A Schur complement for the Bose–Hubbard model on a Möbius ladder of four rungs

The bonds ⟨ij⟩ are 1–2, 1–5, 1–8, 2–3, 2–6, 3–4, 3–7, 4–5, 4–8, 5–6, 6–7, 7–8. N bosons have H = −Σ t(bᵢ†bⱼ + bⱼ†bᵢ) + Σ U nᵢ(nᵢ − 1)/2. Enclose the lowest eigenvalue E₀ for
  (a) N = 2; t = 1; U = 12
  (b) N = 2; t = 1; U = −2
  (c) N = 2; t = 1; U = 6
  (d) N = 2; t = 1 on 1–5, 2–6, 3–7, 4–8 and 2 elsewhere; U = 6

Bounds, including intermediate ones, are rounded outwards (lower ones down, upper ones up). Percentages come from the rounded numbers as printed.

(a) Use the symmetric wavefunction ψ of the N positions, labelled by the sites' occupations. A hop from a site with n bosons then carries a factor n. No off-diagonal element is positive, so by Perron–Frobenius some ground state is nonnegative and has every symmetry. Up to the site permutations (1 2 3 4 5 6 7 8) and (1 3)(4 8)(5 7), the amplitudes (with their weights) are ψ₁ on 20000000 (8), ψ₂ on 11000000 (16), ψ₃ on 10100000 (16), ψ₄ on 10010000 (16), ψ₅ on 10001000 (8). The weight w counts the configurations that share an amplitude, times N!/Π nᵢ!. H is symmetric for the squared norm Σ wψ², and ⟨H⟩ = Σ wψ(Hψ)/Σ wψ². On the amplitudes, H acts as
  (Hψ)₁ = 12ψ₁ − 4ψ₂ − 2ψ₅
  (Hψ)₂ = −2ψ₁ − 2ψ₃ − 2ψ₄
  (Hψ)₃ = −2ψ₂ − 2ψ₃ − 2ψ₄
  (Hψ)₄ = −2ψ₂ − 2ψ₃ − 2ψ₅
  (Hψ)₅ = −2ψ₁ − 4ψ₄

Single out ψ₃, which has the lowest diagonal entry. Call its index a, and write Hₐₖ for the coefficient of ψₖ in (Hψ)ₐ. The block Q of the other amplitudes has no positive off-diagonal element. So for any positive vector u, it exceeds the diagonal matrix of the ratios dₖ = (Qu)ₖ/uₖ by a sum of squares. Eliminating those amplitudes then proves H ≥ E, if E is below every dₖ and Σₖ HₐₖHₖₐ/(dₖ − E) ≤ Hₐₐ − E. With u = (6, 17, 20, 17) the ratios are −5, −52/17, −17/5, −92/17, and E = −5.52 passes:
  4/(−52/17 + 5.52) + 4/(−17/5 + 5.52) ≤ 3.5121 ≤ −2 + 5.52 = 3.52.

For an upper bound, ψ = (3, 9, 11, 10, 9) has Hψ = (−18, −48, −60, −58, −46) and ⟨H⟩ = (−432 − 6912 − 10560 − 9280 − 3312)/(72 + 1296 + 1936 + 1600 + 648) = −1906/347 ≤ −5.4927. Second-order perturbation theory, Hₐₐ − Σₖ HₐₖHₖₐ/(Hₖₖ − Hₐₐ), gives −2 − 2 − 2 = −6, provably too low.

Hence −5.52 ≤ E₀ ≤ −5.4927, a gap of 0.50% of the trial energy's depth below the best unsymmetrized configuration (at 0). Numerically (uncertified) E₀ ≈ −5.4984, so the lower bound has 79% of the slack.

(b) Now
  (Hψ)₁ = −2ψ₁ − 4ψ₂ − 2ψ₅
  (Hψ)₂ = −2ψ₁ − 2ψ₃ − 2ψ₄
  (Hψ)₃ = −2ψ₂ − 2ψ₃ − 2ψ₄
  (Hψ)₄ = −2ψ₂ − 2ψ₃ − 2ψ₅
  (Hψ)₅ = −2ψ₁ − 4ψ₄

Single out ψ₁. With u = (1, …, 1) the ratios are −4, −6, −6, −4, and E = −6.61 passes:
  8/(−4 + 6.61) + 4/(−4 + 6.61) ≤ 4.5978 ≤ −2 + 6.61 = 4.61.

For an upper bound, ψ = (10, 7, 6, 6, 7) has Hψ = (−62, −44, −38, −40, −44) and ⟨H⟩ = (−4960 − 4928 − 3648 − 3840 − 2464)/(800 + 784 + 576 + 576 + 392) = −2480/391 ≤ −6.3427. Ignoring the degeneracy H₁₁ = H₃₃, second-order perturbation theory gives −2 − 4 − 2 = −8, provably too low.

Hence −6.61 ≤ E₀ ≤ −6.3427, a gap of 6.2% of the trial energy's depth below the best unsymmetrized configuration (at −2). Numerically E₀ ≈ −6.3474, so the lower bound has 98% of the slack.

(c) Now
  (Hψ)₁ = 6ψ₁ − 4ψ₂ − 2ψ₅
  (Hψ)₂ = −2ψ₁ − 2ψ₃ − 2ψ₄
  (Hψ)₃ = −2ψ₂ − 2ψ₃ − 2ψ₄
  (Hψ)₄ = −2ψ₂ − 2ψ₃ − 2ψ₅
  (Hψ)₅ = −2ψ₁ − 4ψ₄

Single out ψ₃. With u = (12, 23, 26, 23) the ratios are −11/2, −76/23, −46/13, −128/23, and E = −5.64 passes:
  4/(−76/23 + 5.64) + 4/(−46/13 + 5.64) ≤ 3.6160 ≤ −2 + 5.64 = 3.64.

For an upper bound, ψ = (3, 6, 7, 7, 6) has Hψ = (−18, −34, −40, −38, −34) and ⟨H⟩ = (−432 − 3264 − 4480 − 4256 − 1632)/(72 + 576 + 784 + 784 + 288) = −1758/313 ≤ −5.6166. Second-order perturbation theory gives −2 − 2 − 2 = −6, provably too low.

Hence −5.64 ≤ E₀ ≤ −5.6166, a gap of 0.42% of the trial energy's depth below the best unsymmetrized configuration (at 0). Numerically E₀ ≈ −5.6192, so the lower bound has 89% of the slack.

(d) Now
  (Hψ)₁ = 6ψ₁ − 8ψ₂ − 2ψ₅
  (Hψ)₂ = −4ψ₁ − 4ψ₃ − 2ψ₄
  (Hψ)₃ = −4ψ₂ − 2ψ₃ − 4ψ₄
  (Hψ)₄ = −2ψ₂ − 4ψ₃ − 4ψ₅
  (Hψ)₅ = −2ψ₁ − 8ψ₄

Single out ψ₃. With u = (4, 6, 7, 7) the ratios are −19/2, −5, −40/7, −64/7, and E = −9.6 passes:
  16/(−5 + 9.6) + 16/(−40/7 + 9.6) ≤ 7.5960 ≤ −2 + 9.6 = 7.6.

For an upper bound, ψ = (4, 6, 7, 7, 7) has Hψ = (−38, −58, −66, −68, −64) and ⟨H⟩ = (−1216 − 5568 − 7392 − 7616 − 3584)/(128 + 576 + 784 + 784 + 392) = −3172/333 ≤ −9.5255. Second-order perturbation theory gives −2 − 8 − 8 = −18, provably too low.

Hence −9.6 ≤ E₀ ≤ −9.5255, a gap of 0.78% of the trial energy's depth below the best unsymmetrized configuration (at 0). Numerically E₀ ≈ −9.5284, so the lower bound has 96% of the slack.